A strict-correlation bound on the ground state of three electrons hopping on 6 sites of a face-centred cubic lattice

A finite lattice model has three spin-polarized electrons, at most one per site. With coordinates in units of 1/√2, the sites are A (1,0,0), B (0,1,0), C (2,1,0), D (0,0,1), E (2,0,1), F (1,1,1). The Coulomb pair energy 100/r is rounded to w = 100, 71, 58 at squared distances r² = 1, 2, 3. A trap 30r² around A gives the rounded site energies v = A 0, B 30, C 30, D 30, E 30, F 30. With n_i counting the particles on site i, the Hamiltonian is Ĥ = T + Σ v_i n_i + W, where W is the total repulsion and T hops with amplitude −t = −15 along the bonds AB, AC, AD, AE, AF, BD, BF, CE, CF, DF, EF. E₀ is its lowest eigenvalue.

Bounds are rounded outwards (lower ones down, upper ones up). Gaps come from the printed numbers.

The pair energies are
    B   C   D   E   F
A 100 100 100 100 100
B      71 100  58 100
C          58 100 100
D              71 100
E                 100

Upper bounds. Without hopping, a best configuration (list of occupied sites) is ABE, with repulsion 100 + 100 + 58 = 258 and site energy 60, so E₀ ≤ 318. A trial vector from diagonalizing 20 states gives E₀ ≤ 272.33, with ⟨n⟩ = A 0.27, B 0.65, C 0.65, D 0.65, E 0.65, F 0.12 (rounding makes them total 2.99). Gaps are relative to the 45.67 that hopping gains.

Lower bounds. For any potential u, Ĥ = (T + Σ (v_i + u_i) n_i) + (W − Σ u_i n_i). The first part describes free fermions, and is at least the sum of its lowest filled levels, which are rounded down here. The second is classical, and is at least its minimum over the 20 configurations.
1. Take u = 0. The filled levels sum to −37.57 + 15.00 + 27.96 = 5.39. The classical minimum is 229, at BCD (tied with BCE, BDE and CDE). So E₀ ≥ 234.39 (gap 83%).
2. Take u = −v, which leaves bare hopping. The filled levels sum to −57.43 − 15.00 + 15.00 = −57.43. The classical minimum is 258 + 60 = 318, at ABE (tied with ACD). So E₀ ≥ 260.57 (gap 26%).
3. Take the mean field of the trial occupations, Σ_{j≠i} w_ij ⟨n_j⟩, rounded and shifted: u = (84, 0, 0, 0, 0, 99). The filled levels sum to −4.56 + 15.00 + 45.00 = 55.44. The classical minimum is 300 − 183 = 117, at ABF (tied with ACF, ADF and AEF). So E₀ ≥ 172.44 (gap 219%).
4. Maximize over u, which is Kohn–Sham theory with the strictly correlated functional, and round: u = (29, 0, 0, 0, 0, 29). The filled levels sum to −22.19 + 15.00 + 45.00 = 37.81. The classical minimum is 258 − 29 = 229, at ABE (tied with ACD, BCD, BCE, BDE, BEF, CDE and CDF). So E₀ ≥ 266.81 (gap 12%).

Before u is rounded, mixtures of the free ground states and of the classical minima share one density, A 0.30, B 0.64, C 0.64, D 0.64, E 0.64, F 0.14 (uncertified). The gap of 5.52 has two sources: the trial vector lies 2.39 above step 4's sum of levels and 3.13 above its classical minimum. Eight of the vector's likeliest configurations are
configuration | repulsion W | Σu | W − Σu above its minimum | probability
BCD | 71 + 100 + 58 = 229 | 0 | 0 | 0.152
BCE | 71 + 58 + 100 = 229 | 0 | 0 | 0.152
BDE | 100 + 58 + 71 = 229 | 0 | 0 | 0.152
CDE | 58 + 100 + 71 = 229 | 0 | 0 | 0.152
ABE | 100 + 100 + 58 = 258 | 29 | 0 | 0.113
ACD | 100 + 100 + 58 = 258 | 29 | 0 | 0.113
BEF | 58 + 100 + 100 = 258 | 29 | 0 | 0.047
CDF | 58 + 100 + 100 = 258 | 29 | 0 | 0.047

Changing the hopping, with u optimized anew and each gap relative to that hopping's gain:
t | E₀ ≥, with u = 0 | E₀ ≥, best u | E₀ ≤ | gap
2 | 281.8 | 312.93 | 314.06 | 29%
5 | 271.0 | 303.13 | 305.71 | 21%
15 | 234.3 | 266.81 | 272.33 | 12%
20 | 215.8 | 248.04 | 254.38 | 10%
50 | 102.7 | 133.97 | 142.40 | 4.8%
200 | −469.9 | −439.85 | −429.93 | 1.3%